A wire network of five cells at flux 1/10 per square

1 · · ·
2 3 4 5

Equal digits mark the unit squares of one cell, and thin wires follow the cells' outlines. With f = 1/10 flux quanta per square, bound the lowest eigenvalue λ of (−i d/ds − a)², where a is the vector potential along a wire and junctions are Kirchhoff. In a superconductor, λ sets the Little–Parks shift of Tc.

Bounds are rounded outwards (lower ones down, upper ones up). Percentages come from the printed bounds.

From the picture's lower left corner, the junctions are at A(0, 1), B(1, 1), C(2, 1), D(3, 1), E(1, 0), F(2, 0), G(3, 0). A ring of length P whose flux is δ from an integer costs at least (2πδ/P)². Share out each wire's kinetic energy among rings:

cells enclosed | wires | P | flux | level | share | share×level ≥
1 | AB AB′ | 4 | 1/10 | π²/400 | 1/2 | 0.0123
3 | BC BE CF EF | 4 | 1/10 | π²/400 | 1/2 | 0.0123
5 | DG DG′ | 4 | 1/10 | π²/400 | 1/2 | 0.0123
1, 2 | AB′ AE BE | 6 | 1/5 | π²/225 | 1/2 | 0.0219
4, 5 | CD CF DG′ FG | 6 | 1/5 | π²/225 | 1/2 | 0.0219
2, 3, 4 | AB AE BC CD DG EF FG | 8 | 3/10 | 9π²/1600 | 1/2 | 0.0277

No wire's shares may exceed 1 in all, and each wire collects share×level from every ring through it. The phase θ is for later.

wire | cells beside it | ℓ | θ = 2πf∫x dy | share used | cost per probability
AB | 1, 2 | 1 | 0 | 1 | 0.0123 + 0.0277 = 0.0400
AB′ | 1 | 3 | −π/5 | 1 | 0.0123 + 0.0219 = 0.0342
AE | 2 | 2 | 0 | 1 | 0.0219 + 0.0277 = 0.0496
BC | 3 | 1 | 0 | 1 | 0.0123 + 0.0277 = 0.0400
BE | 2, 3 | 1 | −π/5 | 1 | 0.0123 + 0.0219 = 0.0342
CD | 4 | 1 | 0 | 1 | 0.0219 + 0.0277 = 0.0496
CF | 3, 4 | 1 | −2π/5 | 1 | 0.0123 + 0.0219 = 0.0342
DG | 4, 5 | 1 | −3π/5 | 1 | 0.0123 + 0.0277 = 0.0400
DG′ | 5 | 3 | −4π/5 | 1 | 0.0123 + 0.0219 = 0.0342
EF | 3 | 1 | 0 | 1 | 0.0123 + 0.0277 = 0.0400
FG | 4 | 1 | 0 | 1 | 0.0219 + 0.0277 = 0.0496

The cheapest wire bounds the whole, so λ ≥ 0.0342, set by AB′, BE, CF and DG′. From above, London's trial state has constant modulus. If its phase winds (0, 0, 0, 0, 0) times around the cells, its loop currents 2πj obey Kirchhoff's equations, with lengths as resistances and winding − flux as the source:

4j₁ − j₂ = −1/10
−j₁ + 4j₂ − j₃ = −1/10
−j₂ + 4j₃ − j₄ = −1/10
−j₃ + 4j₄ − j₅ = −1/10
−j₄ + 4j₅ = −1/10

Thus j = (−19, −24, −25, −24, −19)/520, and Σj×(right side) = 111/5200. Times 4π², over the total length 16, this gives λ ≤ 0.05267. The windings (0, 0, 1, 0, 0) give the next-lowest value, 0.5272.

Solving on each wire gives an exact count. The levels below k² number Σ⌊kℓ/π⌋ plus the negative pivots of the Hermitian matrix with diagonal Σ cot kℓ and off-diagonals −Σexp(iθ)/sin kℓ.

Here every kℓ is below π, so only the pivots count.

k | pivots, A to G | count
0.2291 | 7.53, 9.69, 10.9, 8.01, 5.74, 5.69, 0.0011 | 0
0.2292 | 7.53, 9.68, 10.9, 8.01, 5.74, 5.69, −0.0020 | 1

The count gives 0.052486 ≤ λ ≤ 0.052533. The rings reach 65% of that upper bound, and London's exceeds it by 0.26%.

The three methods at this and other fields:

flux f | rings' bound, best shares | λ | London's bound | windings
1/12 | 0.0250 | 0.0364 to 0.0365 | 0.0366 | (0, 0, 0, 0, 0)
1/10 | 0.0360 | 0.052486 to 0.052533 | 0.0527 | (0, 0, 0, 0, 0)
1/6 | 0.0997 | 0.144 to 0.145 | 0.147 | (0, 0, 0, 0, 0)
1/4 | 0.214 | 0.307 to 0.308 | 0.330 | (0, 0, 0, 0, 0)
1/3 | 0.152 | 0.417 to 0.418 | 0.507 | (0, 0, 1, 0, 0)
5/12 | 0.215 | 0.449 to 0.450 | 0.535 | (0, 1, 0, 1, 0)
1/2 | 0.342 | 0.463 to 0.464 | 0.558 | (0, 1, 0, 1, 0)